Ground-space overlaps and the gap of a 4-state chain with a matrix-product ground state

On an infinite chain with the states |0⟩, |1⟩, |2⟩, |3⟩, Ω has amplitudes ⋯A(s₁)A(s₂)⋯, where
A(0) = [[1,0], [−1,1]]
A(1) = [[1,1], [0,1]]
A(2) = [[1,1], [1,0]]
A(3) = [[0,1], [−1,1]]
In H = Σhᵢ, each h projects 2 adjacent sites on the kernel of their density matrix in Ω. Bound the bulk gap Δ.

All bounds are rounded outwards (lower ones down, upper ones up). Percentages come from the printed bounds.

The entries of A(s₁)A(s₂) give the 2-site states that occur in Ω:
(1,1): |00⟩ + |01⟩ + |02⟩ + |11⟩ + 2|12⟩ − |13⟩ + |21⟩ + 2|22⟩ − |23⟩ − |30⟩ + |32⟩ − |33⟩
(1,2): |01⟩ + |02⟩ + |03⟩ + |10⟩ + 2|11⟩ + |12⟩ + 2|13⟩ + |20⟩ + 2|21⟩ + |22⟩ + 2|23⟩ + |30⟩ + |31⟩ + |33⟩
(2,1): −2|00⟩ − |01⟩ − |03⟩ − |10⟩ + |12⟩ − |13⟩ + |20⟩ + |21⟩ + |22⟩ − 2|30⟩ − |31⟩ − |33⟩
(2,2): |00⟩ − |02⟩ + |10⟩ + |11⟩ + |13⟩ + |21⟩ + |22⟩ + |23⟩ + |30⟩ − |32⟩
They span 4 of 16 dimensions. Products of length 1 span all 2×2 matrices and 2 sites have exactly 4 zero-energy states. So on any longer stretch those differ only by their end indices, and Ω is the infinite chain's only one.

Lower bounds. Let εₘ be the least nonzero level of m consecutive terms with open ends. Terms more than 1 apart commute, so their products are ≥ 0, and ‖h‖ ≤ 1. Squaring the block and adding its translates, as Knabe did, then gives Δ ≥ (mεₘ − 1)/(m − 1), which no length below makes positive. A semidefinite program also finds a γ for which H² − γH splits into positive m-term pieces and positive distant products, so Δ ≥ γ.
m | largest matrix | εₘ ≥ | unknowns in the program | γ | seconds
2 | 64 | 0.0937 | 78 | fails (≈ −0.022) | 0.04
3 | 256 | 0.0820 | 1830 | 0.0496 | 3
4 | 1024 | 0.0771 | – | not run | 0.8

The transfer map E(X) = ΣA(s)XA(s)ᵀ is [[3,2,2,3], [0,2,0,2], [0,0,2,2], [3,−2,−2,3]] on X₁₁,X₁₂,X₂₁,X₂₂. From (x − 2)(x − 6)(x² − 2x + 8) = 0 its top eigenvalue is λ = 6, with left eigenvector L = diag(1, 1) and right R = [[10,3], [3,6]]. The next in modulus is 2.83e^(±0.38πi), so the correlation length is 1.33.

Inner products of n-site ground states are entries of Eⁿ:
E²: [[18,4,4,26], [6,0,−4,10], [6,−4,0,10], [18,−4,−4,10]]
E³: [[132,−8,−8,148], [48,−8,−16,40], [48,−16,−8,40], [84,8,8,68]]
E⁴: [[840,−48,−48,808], [264,0,−16,216], [264,−16,0,216], [456,48,48,488]]
E⁵: [[4944,−32,−32,4752], [1440,96,64,1408], [1440,64,96,1408], [2832,32,32,3024]]
They fix δ = ‖G_XY G_YZ − G_XYZ‖, where G projects on the zero-energy states of adjacent stretches X, Y, Z. Following Fannes, Nachtergaele and Werner, cover the chain by blocks XY of m terms, s = |X| = |Z| sites apart. Each is at least εₘ(1 − G), and those projectors add up to an operator with gap at least 1 − 2δ. Averaging over the s placements gives Δ ≥ (s/m)εₘ(1 − 2δ):
2+1+2 sites: δ ≤ 0.884, no bound
2+2+2 sites: δ ≤ 0.392, Δ ≥ (2/3)·0.0820·0.216 ≥ 0.0118
3+2+3 sites: δ ≤ 0.391, Δ ≥ (3/4)·0.0771·0.218 ≥ 0.0126
Nachtergaele's martingale method instead sorts an excitation by the leftmost site Z at which it leaves the ground space. If YZ has n sites and m terms, X is infinite and δ√n < 1, then Δ ≥ εₘ(1 − δ√n)²/m:
∞+2+1 sites: δ ≤ 0.379, δ√3 ≤ 0.657, Δ ≥ 0.0937·0.343²/2 ≥ 0.00551
∞+3+1 sites: δ ≤ 0.16, δ√4 ≤ 0.32, Δ ≥ 0.0820·0.68²/3 ≥ 0.0126
∞+4+1 sites: δ ≤ 0.094, δ√5 ≤ 0.211, Δ ≥ 0.0771·0.789²/4 ≥ 0.0119

One site has density matrix [[20,16,6,13], [16,28,25,12], [6,25,32,2], [13,12,2,16]]/96. A single mode Σₓe^(ikx)(Oₓ − ⟨O⟩)Ω is orthogonal to Ω, so Δ is at most its energy f/S, where f and S are the Fourier sums over all x of ⟨O₀†HOₓ⟩ and of the connected Cₓ = ⟨O₀†Oₓ⟩. Cₓ and S come from unrounded values. The 9 best distinct bounds from the |s⟩⟨t|, with k the best multiple of π/2 or π/3 for each O:
O | ⟨O⟩ | C₀, C₁, C₂ | f | k | S | Δ ≤
|0⟩⟨0| | 5/24 | 95/576, 19/576, −5/1728 | 0.16402 − 0.0064368 cos k | π/3 | 0.22271 | 0.723
|0⟩⟨3| | 13/96 | 0.148, 151/9216, 23/9216 | 0.1864 − 0.02049 cos k | 0 | 0.1850 | 0.897
|1⟩⟨3| | 1/8 | 29/192, 7/576, 5/576 | 0.211 + 0.00370 cos k | 0 | 155/768 | 1.07
|2⟩⟨0| | 1/16 | 157/768, 5/768, −59/6912 | 0.191 + 0.00427 cos k | π/3 | 11/48 | 0.843
|2⟩⟨1| | 25/96 | 0.224, 335/9216, 29/27648 | 0.250 + 0.0267 cos k | π/3 | 0.278 | 0.948
|2⟩⟨2| | 1/3 | 2/9, 1/36, 1/72 | 0.2716 + 0.02334 cos k | 0 | 85/288 | 1.000
|2⟩⟨3| | 1/48 | 383/2304, −41/2304, −1/256 | 0.16066 − 0.026288 cos k | π/2 | 0.18242 | 0.881
|3⟩⟨1| | 1/8 | 53/192, 7/576, 5/576 | 0.350 − 0.00379 cos k | 0 | 251/768 | 1.06
|3⟩⟨3| | 1/6 | 5/36, 1/144, −1/216 | 0.184 − 0.0314 cos k | π/3 | 977/6192 | 1.07
Optimizing a plane wave of one tensor that replaces the A's on 1, 2, 3, 4 sites (12, 48, 192, 768 parameters, 3 s) gives Δ ≤ 0.0788, 0.0747, 0.0735, 0.0733 at k = 17π/48.

So 0.0496 ≤ Δ ≤ 0.0733, a width of 32% of the upper bound. Overlapping blocks reach 17% of the upper bound, and the martingale method 17%.